A band-filling lower bound for the Kondo lattice model on the square lattice at n = 2/3

Spin-½ electrons move on an infinite two-dimensional lattice. Each site i also has a localized spin ½, labelled i′. The bond vectors, in the lattice basis, are (1,0), (0,1). Each site has four bonds.

  H = −Σ_bonds t T_ij + Σ_sites J_K S_i·S_i′,

with T_ij = Σ_σ (c†_iσ c_jσ + h.c.), n_i = n_i↑ + n_i↓ and S_i the spin at i. Here t = 1 and J_K = 2. There are n = 2/3 electrons per site, and e is the ground-state energy per site. How well does Pauli's principle for composite fermions bound e?

Bounds are rounded outwards (lower ones down, upper ones up). Gaps and percentages come from the printed numbers.

All sites are equivalent, so a ground state averaged over lattice symmetries and spin rotations has ⟨n_iσ⟩ = 1/3. Let F_i = (S_i′·σ)c_i, with σ the Pauli matrices, and y = S_i·S_i′. Summed over spin, c†F = 2y and F†F = (3/4)n_i − 2y. The mean anticommutators are 1 for c and 3/4 − 2⟨y⟩ for F, with no cross term, and ⟨y⟩ ≥ −1/2 makes the latter at most 7/4. For any μ and λ, H − (μ − 3λ/4)N is a quadratic form in (c, F), and each level ε of the hopping matrix gives it the block [[ε − μ, 0.5 + λ/2], [0.5 + λ/2, λ]]. Since 0 ≤ A†A ≤ {A, A†} for any sum A of these operators, the matching block of occupations lies between 0 and diag(1, 7/4). Its least energy f is the sum of the negative eigenvalues of that diagonal matrix times the form's block. They solve E² − τE + D = 0, with τ the product's trace and D its determinant. With both spins,
  e ≥ (2/3)μ − 0.5λ + 2 avg f(ε),
where avg is the mean over the levels.

The band is ε = −2 cos k₁ − 2 cos k₂. Let w sum the products of t over the walks of j steps from the origin to each site. By j:
    1: 1 on (−1,0), (0,−1), (0,1), (1,0). Σw² = 4.
    2: 4 on (0,0); 2 on (−1,−1), (−1,1), (1,−1), (1,1); 1 on (−2,0), (0,−2), (0,2), (2,0). Σw² = 36.
    3: 9 on (−1,0), (0,−1), (0,1), (1,0); 3 on (−2,−1), (−2,1), (−1,−2), (−1,2), (1,−2), (1,2), (2,−1), (2,1); 1 on (−3,0), (0,−3), (0,3), (3,0). Σw² = 400.
    4: 36 on (0,0); 24 on 4 sites; 16 on 4 sites; 6 on 4 sites; 4 on 8 sites; 1 on 4 sites. Σw² = 4900.
    5: 100 on 4 sites; 50 on 8 sites; 25 on 4 sites; 10 on 8 sites; 5 on 8 sites; 1 on 4 sites. Σw² = 63504.
    6: 400 on (0,0); 300 on 4 sites; 225 on 4 sites; 120 on 4 sites; 90 on 8 sites; 36 on 4 sites; 20 on 4 sites; 15 on 8 sites; 6 on 8 sites; 1 on 4 sites. Σw² = 853776.
The moment M_j = avg ε^j is (−1)^j w at the start, and M_2j = Σw². So M_2 = 4, M_4 = 36, M_6 = 400 and M_8 = 4900, and odd ones vanish.

A site's |t| add up to 4, so x = ε/4 lies in [−1, 1], and any polynomial p(x) ≤ f there gives a bound. It suffices that p ≤ 0, p ≤ τ and p² − τp + D ≥ 0, which exact root isolation confirms. The mean of x^j is M_j/4^j, shown rounded where it is long.
  μ = −1, λ = 0.1: τ = ε + 1.175, D = 0.175ε − 0.354375, p = −1.534x² + 1.367x − 0.333, and −43/60 + 2(−0.333 − 1.534 × 0.25) gives e ≥ −2.1497.
  μ = −1.2, λ = 0.2: τ = ε + 1.55, D = 0.35ε − 0.21, p = 0.832x⁴ + 0.458x³ − 2.193x² + 1.037x − 0.135, and −0.9 + 2(−0.135 − 2.193 × 0.25 + 0.832 × 0.14063) gives e ≥ −2.0325.
  μ = −1.3, λ = 0.2: τ = ε + 1.65, D = 0.35ε − 0.175, p = −0.652x⁶ − 0.538x⁵ + 1.468x⁴ + 1.078x³ − 2.192x² + 0.875x − 0.106, and −29/30 + 2(−0.106 − 2.192 × 0.25 + 1.468 × 0.14063 − 0.652 × 25/256) gives e ≥ −1.9892.
For the last, with each entry rounded from its exact value:
ε | τ | D | roots | f | p
−4 | −2.350 | −1.575 | −2.894, 0.544 | −2.894 | −2.897
−3 | −1.350 | −1.225 | −1.971, 0.621 | −1.971 | −1.974
−2 | −0.350 | −0.875 | −1.127, 0.777 | −1.127 | −1.128
−1 | 0.650 | −0.525 | −0.469, 1.119 | −0.469 | −0.472
0 | 1.650 | −0.175 | −0.100, 1.750 | −0.100 | −0.106
1 | 2.650 | 0.175 | 0.068, 2.582 | 0 | −0.002
2 | 3.650 | 0.525 | 0.150, 3.500 | 0 | −0.017
3 | 4.650 | 0.875 | 0.196, 4.454 | 0 | −0.007
4 | 5.650 | 1.225 | 0.226, 5.424 | 0 | −0.067

Upper bounds come from trial states. Uncorrelated sites, filled at random so as to minimize just the on-site terms, have energy −1. A Fermi sea among frozen local spins (hardly any net spin) gives e ≤ −1.5598. Separate strips holding 3/4 of the bonds, in matrix-product states of bond dimension 120, give e ≤ −1.6696. A gap is the distance from a lower bound to −1.6696, relative to the energy −1 + 1.6696 = 0.6696 gained over the uncorrelated sites.

Higher degrees use longer walks:
highest degree allowed | μ | λ | lower bound | gap | seconds
2 | −1 | 0.1 | −2.1497 | 72% | 0.3
4 | −1.2 | 0.2 | −2.0325 | 54% | 0.2
6 | −1.3 | 0.2 | −1.9892 | 48% | 0.3
8 | −1.29 | 0.15 | −1.9759 | 46% | 0.3
12 | −1.28 | 0.14 | −1.9723 | 45% | 0.3
16 | −1.28 | 0.14 | −1.9711 | 45% | 0.3
24 | −1.28 | 0.15 | −1.9701 | 45% | 0.5

Bounding the two parts of H separately gives −1.5107 for the free band (at degree 24) and −1 for the on-site term, or −2.5107 together, a gap of 126%. The table's last row closes 64% of that. With λ = 0, which leaves out the identity for F†F, degree 24 gives −2.0558 in place of −1.9701.

Anderson's bound instead spreads one cell of H − μN over equivalent terms of an operator h on the sites 00 01 10 11, numbered from 1, and takes its lowest level over all particle numbers. Sites are named by position, so 10 is the site at (1,0). The best weights, at μ = −1.18, round to
  h = −2(T_12 + T_13 + T_24 + T_34)/4 + 2(S_1·S_1′ + S_2·S_2′ + S_3·S_3′ + S_4·S_4′)/4 + 1.18(n_1 + n_2 + n_3 + n_4)/4.
With 0, 1, 2, … electrons the lowest levels are about 0.00, −0.93, −1.543, −1.543, −1.47, −0.95, −0.36, 0.84, 2.36. The proved minimum gives e ≥ −1.5435 − 1.18 × 2/3 ≥ −2.3302. A separate certificate, not shown, has less rounded coefficients, and its own minimum over all particle numbers gives −2.3297.
Below, n varies, and new upper bounds are from mean-field states.
n | separate parts | degree 24 | cluster | upper bound
1/4 | −1.1955 | −1.0047 | −1.2297 | −0.8436
1/2 | −2.0707 | −1.6593 | −2.1335 | −1.3608
2/3 | −2.5107 | −1.9701 | −2.3297 | −1.6696
3/4 | −2.6949 | −2.0915 | −2.4277 | −1.6189
1 | −3.1374 | −2.3227 | −2.6531 | −1.7600
The cluster never beats the degree-24 bound here.

Result: −1.9701 ≤ e ≤ −1.6696, a gap of 45%. The lower bound comes from band filling at degree 24, by a separate certificate that is not shown. The best mean-field energy found, −1.5598, is too high by 0.1098 to 0.4103.